Weighted clusters for a compass-type model on the NbO net, K = −1

Spins 1/2 with Pauli matrices σ = (X, Y, Z) sit on the infinite NbO net (a cubic net of square-planar sites). Its 3D cell has three sites (A1 to A3), and A2(−1,0,−1) is A2 shifted by (−1,0,−1) cells. Each cell's six bonds are equivalent, with K = −1: x-bonds A1–A2(−1,0,−1), A1–A3(0,1,0), A2–A3(0,1,1); y-bonds A1–A2, A1–A3(−1,0,0), A2–A3.
H = Σ K σᵞᵢσᵞⱼ counts each bond once. Here γ is the bond's own axis. Bound the ground-state energy per site, e.

Bounds are rounded outwards (lower ones down, upper ones up). Gaps and percentages come from the printed numbers.

Let k be the mean of ⟨σᵞσᵞ⟩ over the bonds. Then e = −2k. A symmetry that permutes the bonds' axes permutes X, Y and Z with them, by a rotation that includes time reversal if the permutation is odd. A site's half of its bonds splits by axis into anticommuting sums, with norms (1, 1) at A1. Their squares add, so e ≥ −√(1² + 1²) ≥ −1.4143.

Any state bounds e from above. These repeat a unit along the given cell vectors, perhaps with commuting or disjoint gates on top, so that interval arithmetic can evaluate them on the infinite lattice.
optimized unit | repeated by | e ≤
three unentangled spins | (1,0,0) (0,1,0) (0,0,1) | −1 + 10⁻⁶
three spins with 6 commuting gates exp(−iθSᶻSᶻ), one a bond, in local axes | (1,0,0) (0,1,0) (0,0,1) | −1.1211
one 15-site cluster | (1,1,2) (1,−1,−1) (0,1,−1) | −1.1041
one 15-site cluster joined by three 4-site and one 3-site gate | (2,2,1) (1,0,1) (0,1,2) | −1.1293

For Anderson's cluster bound, spread one cell's total coupling, −6 for k, over the matching terms in a cluster, to make an operator W. Averaged over its symmetry copies, ⟨W⟩ = 3e in the ground state, so e ≥ λ/3 for its lowest eigenvalue λ. The weights can be tuned, and other terms added with weights that cancel over equivalent places, since neither changes that average. These are six of 46 clusters tried with tuned weights, each the best trade-off of bound and simplicity in its size range, except V, picked as a weaker contrast:
I, A1 with three of its four neighbours and one further site: A1, A2(−1,0,−1), A2, A3(−1,0,0), A2(−1,−1,−1)
II, a hexagon with one of its twelve neighbours: A1, A2, A3(0,1,1), A1(1,1,1), A2(0,1,0), A3(0,1,0), A1(0,0,1)
III, A1 with its four neighbours and four further sites: A1, A2, A3(−1,0,0), A3(0,1,0), A2(−1,0,−1), A2(0,1,0), A3(−1,0,−1), A3(0,1,1), A2(−1,−1,−1)
IV, A1 with its four neighbours and six further sites: A1, A2, A3(−1,0,0), A3(0,1,0), A2(−1,0,−1), A2(0,1,0), A3(−1,0,−1), A3(0,1,1), A2(−1,−1,−1), A1(1,1,1), A1(−1,−1,−1)
V, A1 with its four neighbours and six further sites: A1, A2, A3(−1,0,0), A3(0,1,0), A2(−1,0,−1), A3, A2(−1,0,0), A2(0,0,−1), A3(−1,1,0), A1(1,0,0), A1(−1,0,0)
VI, A1 with its four neighbours and eight further sites: A1, A2, A3(−1,0,0), A3(0,1,0), A2(−1,0,−1), A2(0,1,0), A3(−1,0,−1), A3(0,1,1), A2(−1,−1,−1), A2(0,1,1), A3(−1,−1,−1), A3(0,2,1), A2(−1,−1,−2)

The table has certified lower bounds on e, with the number of free weights in brackets. The gap is from a row's best bound to the best trial state's energy, relative to that energy's magnitude, 1.1293.
cluster | sites | bonds | equal weights | tuned weights | added pair terms | added four-site terms | gap | seconds
I | 5 | 4 | −1.3661 | −1.3334 (3) | −1.3334 (16) | −1.3334 (22) | 18% | <0.1
II | 7 | 7 | −1.3405 | −1.2980 (6) | −1.2980 (43) | not run | 15% | 0.1
III | 9 | 8 | −1.3382 | −1.2621 (1) | −1.2621 (10) | not run | 12% | 0.1
IV | 11 | 12 | −1.2564 | −1.2414 (2) | −1.2414 (18) | not run | 9.9% | 0.5
V | 11 | 12 | −1.6095 | −1.4143 (2) | −1.1951 (21) | not run | 5.8% | 2
VI | 13 | 12 | −1.3337 | −1.2547 (2) | −1.2547 (29) | not run | 11% | 15
On V, tuned weights close 41% of the gap from −1.6095 and added pair terms 46%. The 11 sites of IV beat the 13 of VI by 0.0133.

Number the sites of IV from 1 to 11. Each row's terms share its weight evenly.
for | terms | equal weight | mean in a ground state of that W | tuned weight
k | 1–2, 1–3, 1–4, 1–5 | −2 | 0.580 | −3.4
k | 2–8, 3–9, 4–6, 5–7 | −2 | 0.665 | −1.6
k | 6–10, 7–11, 8–10, 9–11 | −2 | 0.639 | −1
Equal weights let k be 0.580 on 1–2 but 0.665 on the equivalent 2–8. Tuning gives these two terms the weights −0.85 and −0.40, and both means become 0.621 in a mixture of the tuned W's lowest states. With these rounded weights, interval Cholesky factorization proves W ≥ −3.7247, so e ≥ −1.2416. The table's −1.2414 comes from a separate certificate, with the weights tuned to seven decimals.

The best lower bound is the table's entry for V with added pair terms, whose certificate isn't printed. So −1.1951 ≤ e ≤ −1.1293, which is 0.1293 to 0.1951 below the unentangled state's −1. Diagonalizing 12 sites with periods (2,1,2) (1,0,−1) (0,1,0) gives an uncertified −1.1584.